Exactly solvable pieces for the spin-1/2 Heisenberg model on the J₁–J₂–J₃ honeycomb lattice, J = (1, 1/3, 1/4)

Spins 1/2 sit on the infinite J₁–J₂–J₃ honeycomb lattice. Its 2D cell has two sites (A1, A2), and A2(−1,0) is A2 shifted by (−1,0) cells. Each cell's twelve bonds form three symmetry classes:
class 1, J₁ = 1: A1–A2, A1–A2(−1,0), A1–A2(0,−1) (first neighbours, making a connected net)
class 2, J₂ = 1/3: A1–A1(1,0), A1–A1(0,1), A1–A1(1,−1), A2–A2(1,0), A2–A2(0,1), A2–A2(1,−1) (second neighbours, making separate nets)
class 3, J₃ = 1/4: A1–A2(1,−1), A1–A2(−1,1), A1–A2(−1,−1) (third neighbours, making separate nets)
H = Σ J Sᵢ·Sⱼ counts each bond once, with ħ = 1. Bound the ground-state energy per site, e.

Decimal bounds are rounded outwards (lower ones down, upper ones up). Gaps and percentages come from the printed numbers.

Let cₖ be the mean of ⟨S·S⟩ over class k. The classes have 3/2, 3 and 3/2 bonds per site, so e = (3/2)c₁ + c₂ + (3/8)c₃. An operator inequality on a small piece, averaged over its symmetry copies, constrains c₁, c₂ and c₃ in any state. Minimizing e under such constraints gives a lower bound. A piece's sites are numbered as listed, and a sum of spins shares its letter with its quantum number.

Single bonds allow −3/4 ≤ c₁, c₂, c₃ ≤ 1/4, so e ≥ −69/32, with the optimum c = (−3/4, −3/4, −3/4).

Stars.
(a) On the four-arm star {A1, A2, A1(1,0), A2(−1,0), A2(0,−1)}, K = S₂+S₃+S₄+S₅ and T = S₁+K give S₁·K = (1/2)T(T+1) − (1/2)K(K+1) − 3/8, with minimum −3/2 at (K, T) = (2, 3/2) (next −1 at (1, 1/2), then 0 at (0, 1/2)). Its bonds 1–2, 1–4, 1–5 (class 1) and 1–3 (class 2) give 3c₁ + c₂ ≥ −3/2, which the last optimum's −3 violates.
(b) On the six-arm star {A1, A2, A2(−1,0), A2(0,−1), A2(1,−1), A2(−1,1), A2(−1,−1)}, K = S₂+…+S₇ and T = S₁+K give S₁·K = (1/2)T(T+1) − (1/2)K(K+1) − 3/8, with minimum −2 at (K, T) = (3, 5/2) (next −3/2 at (2, 3/2), then −1 at (1, 1/2)). Its bonds 1–2, 1–3, 1–4 (class 1) and 1–5, 1–6, 1–7 (class 3) give 3c₁ + 3c₃ ≥ −2, which the last optimum's −9/2 violates.
(c) On the nine-arm star {A1, A2, A1(1,0), A1(−1,0), A1(0,1), A1(0,−1), A2(−1,0), A2(0,−1), A1(1,−1), A1(−1,1)}, K = S₂+…+S₁₀ and T = S₁+K give S₁·K = (1/2)T(T+1) − (1/2)K(K+1) − 3/8, with minimum −11/4 at (K, T) = (9/2, 4) (next −9/4 at (7/2, 3), then −7/4 at (5/2, 2)). Its bonds 1–2, 1–7, 1–8 (class 1) and 1–3, 1–4, 1–5, 1–6, 1–9, 1–10 (class 2) give 3c₁ + 6c₂ ≥ −11/4, which the last optimum's −27/4 violates.
By (a), (b) and (c), e = (1/4)(3c₁ + c₂) + (1/8)(3c₁ + 3c₃) + (1/8)(3c₁ + 6c₂) ≥ −3/8 − 1/4 − 11/32 = −31/32, now at c = (−5/12, −1/4, −1/4).

Simplices.
(d) On the triangle {A1, A2, A1(1,0)}, T = S₁+S₂+S₃ gives S₁·S₂ + S₁·S₃ + S₂·S₃ = (1/2)T(T+1) − 9/8, with minimum −3/4 at T = 1/2 (next 3/4 at 3/2). Its bonds 1–2, 2–3 (class 1) and 1–3 (class 2) give 2c₁ + c₂ ≥ −3/4, which the last optimum's −13/12 violates.
(e) On the 5-site simplex {A1, A2, A1(1,0), A2(0,−1), A2(1,−1)}, T = S₁+…+S₅ gives (the sum of all pairs' products among S₁, S₂, S₃, S₄, S₅) = (1/2)T(T+1) − 15/8, with minimum −3/2 at T = 1/2 (next 0 at 3/2, then 5/2 at 5/2). Its bonds 1–2, 1–4, 2–3, 3–5 (class 1), 1–3, 2–4, 2–5, 4–5 (class 2) and 1–5, 3–4 (class 3) give 4c₁ + 4c₂ + 2c₃ ≥ −3/2, which the last optimum's −19/6 violates.
The new optimum also rests on a piece of an earlier kind.
(f) On the three-arm star {A1, A2, A2(−1,0), A2(0,−1)}, K = S₂+S₃+S₄ and T = S₁+K give S₁·K = (1/2)T(T+1) − (1/2)K(K+1) − 3/8, with minimum −5/4 at (K, T) = (3/2, 1) (next −3/4 at (1/2, 0), then 1/4 at (1/2, 1)). Its three bonds of class 1 give 3c₁ ≥ −5/4, which the last optimum's −5/4 just meets.
By (f), (d) and (e), e = (1/12)(3c₁) + (1/4)(2c₁ + c₂) + (3/16)(4c₁ + 4c₂ + 2c₃) ≥ −5/48 − 3/16 − 9/32 = −55/96, now at c = (−5/12, 1/12, −1/12).

Complete multipartite pieces gain nothing, as c = (−5/12, 1/12, −1/12) still satisfies all 28 inequalities kept for these pieces, which aren't listed here.

Pieces with weighted inner bonds.
(g) On the tetrahedron {A1, A2, A2(−1,0), A2(0,−1)}, K = S₂+S₃+S₄ and T = S₁+K give 3S₁·K + S₂·S₃ + S₂·S₄ + S₃·S₄ = (3/2)T(T+1) − K(K+1) − 9/4, with minimum −3 at (K, T) = (1/2, 0) and (3/2, 1) (next 0 at (1/2, 1), then 3 at (3/2, 2)). Its bonds 1–2, 1–3, 1–4 (class 1) and 2–3, 2–4, 3–4 (class 2), counted with their weights, give 9c₁ + 3c₂ ≥ −3, which the last optimum's −7/2 violates.
By (e) and (g), e = (3/16)(4c₁ + 4c₂ + 2c₃) + (1/12)(9c₁ + 3c₂) ≥ −9/32 − 1/4 = −17/32, now at c = (−19/52, 5/52, −11/52).

Trial states give upper bounds.
Put A2 down and A1 up in every cell. Then 3 of 3, 0 of 6 and 3 of 3 bonds are antiparallel, so c = (−1/4, 1/4, −1/4) and e ≤ −7/32 = −0.21875.
On each antiparallel bond of class 1, with i up and j down, now apply exp(−2iθ SˣᵢSʸⱼ), and write s = sin θ, u = cos θ. These gates commute, and a partner of spin S shortens a site's mean spin by u^(2S). Summing 2S over a site's partners gives m = 3. With g = uᵐ⁻¹, a gated bond's ⟨S·S⟩ is multiplied by gᵢgⱼ + s(gᵢ + gⱼ), and any other's by u^(2S) for each partner that its ends don't share:
  c₁ = −(1/4)u⁴ − (1/2)su²
  c₂ = (1/4)u⁴
  c₃ = −(1/4)u⁶
At s = 0.43, c ≈ (−0.3413, 0.1661, −0.1354) and e ≤ −0.3966.
Or isolate the bond {A1, A2}, repeated in every cell. Rotation-averaged ground states make all other bonds vanish. So e ≤ (−3/4)/2 = −3/8 = −0.375.

Each row keeps the pieces above it, except in the last column. Gaps run from the exact fractions above to the −0.3966 of the gated state, relative to its magnitude.
pieces added | inequalities kept for these pieces (the strongest for each left side) | e ≥ | gap | e ≥ from these and single bonds
single bonds | 6 | −2.1563 | 444% | −2.1563
stars | 22 | −0.9688 | 144% | −0.9688
simplices | 7 | −0.5730 | 44% | −0.5938
complete multipartite pieces | 28 | −0.5730 | 44% | −0.7813
pieces with weighted inner bonds | 585 | −0.5313 | 34% | −0.5313
The last column also rests on:
  4c₁ + 3c₂ + c₃ ≥ −2, from equal weights on the square pyramid {A2, A1, A1(1,0), A1(0,1), A2(0,−1)}
  8c₁ + 8c₂ + 4c₃ ≥ −3, from weights 2 (3–4, 3–5, 3–6, 4–5, 4–6, 5–6) and 1 (1–3, 1–4, 1–5, 1–6, 2–3, 2–4, 2–5, 2–6) on the 6-site piece {A1, A2, A1(1,0), A2(0,−1), A1(1,−1), A2(1,−1)}
  for simplices, e = (1/8)(−c₂) + (3/8)(2c₁ + c₂) + (3/16)(4c₁ + 4c₂ + 2c₃) ≥ −1/32 − 9/32 − 9/32 = −19/32
  for complete multipartite pieces, e = (1/8)(−c₂) + (3/8)(4c₁ + 3c₂ + c₃) ≥ −1/32 − 3/4 = −25/32
  for pieces with weighted inner bonds, e = (1/12)(9c₁ + 3c₂) + (3/32)(8c₁ + 8c₂ + 4c₃) ≥ −1/4 − 9/32 = −17/32
Of the inequalities kept in all rows together, 633 aren't printed above, as no bound in the table needs them.

So −0.5313 ≤ e ≤ −0.3966. The gated state leaves slack 0.5284 in (e) and 0.4266 in (g). Multiplied by 3/16 and 1/12, that is 74% and 26% of the gap of 0.1347. With e ≤ −0.3966, single bonds and the lettered inequalities force −0.417 ≤ c₁ ≤ −0.001; c₂ ≥ −0.458; c₃ ≥ −0.499.

Varying J₂ alone also uses:
  12c₁ + 5c₂ + 4c₃ ≥ −19/4, from weights 4 (1–2, 1–3, 1–4, 1–5) and 1 (2–3, 2–4, 2–5, 3–4, 3–5) on the triangular bipyramid {A1, A2, A2(0,−1), A2(−1,0), A2(1,−1)}
  5c₁ + 6c₂ ≥ −9/4, from weights 1 (1–2, 1–3, 1–4, 1–5, 1–6, 2–3, 2–4, 2–5, 2–6, 3–4, 5–6) on the 6-site piece {A1, A2, A1(1,0), A1(0,1), A2(−1,0), A2(0,−1)}
  7c₁ + 4c₂ ≥ −9/4, from weights 3 (1–2) and 1 (1–3, 1–4, 1–5, 1–6, 2–3, 2–4, 2–5, 2–6) on the 6-site piece {A1, A2, A1(1,0), A1(0,1), A2(−1,0), A2(0,−1)}
  15c₂ ≥ −13/4, from weights 2 (1–2, 1–3, 1–4, 1–5, 1–6, 1–7) and 1 (2–3, 4–5, 6–7) on the three-triangle windmill {A1, A1(1,0), A1(0,1), A1(−1,0), A1(−1,1), A1(0,−1), A1(1,−1)}
  46c₁ + 50c₂ + 18c₃ ≥ −33/2, from weights 7 (1–2, 1–3, 2–3, 5–6, 5–7, 6–7) and 6 (1–4, 1–5, 1–6, 1–7, 2–4, 2–5, 2–6, 2–7, 3–4, 3–5, 3–6, 3–7) on the 7-site piece {A1, A2, A1(1,0), A1(0,1), A2(0,−1), A1(1,−1), A2(1,−1)}
The bound is then a broken line:
J₂ | optimal c | e ≥
0 to 19/96 | (−5/12, 1/4, −1/4) | −23/32 + (3/4)J₂
19/96 to 1/3 | (−19/52, 5/52, −11/52) | −261/416 + (15/52)J₂
1/3 to 11/28 | (−7/20, 1/20, −3/20) | −93/160 + (3/20)J₂
11/28 to 227/504 | (−39/116, 3/116, −15/116) | −513/928 + (9/116)J₂
227/504 to 203/360 | (−9/44, −9/44, 23/132) | −85/352 − (27/44)J₂
203/360 to 2 | (−19/100, −13/60, 461/2700) | −1591/7200 − (13/20)J₂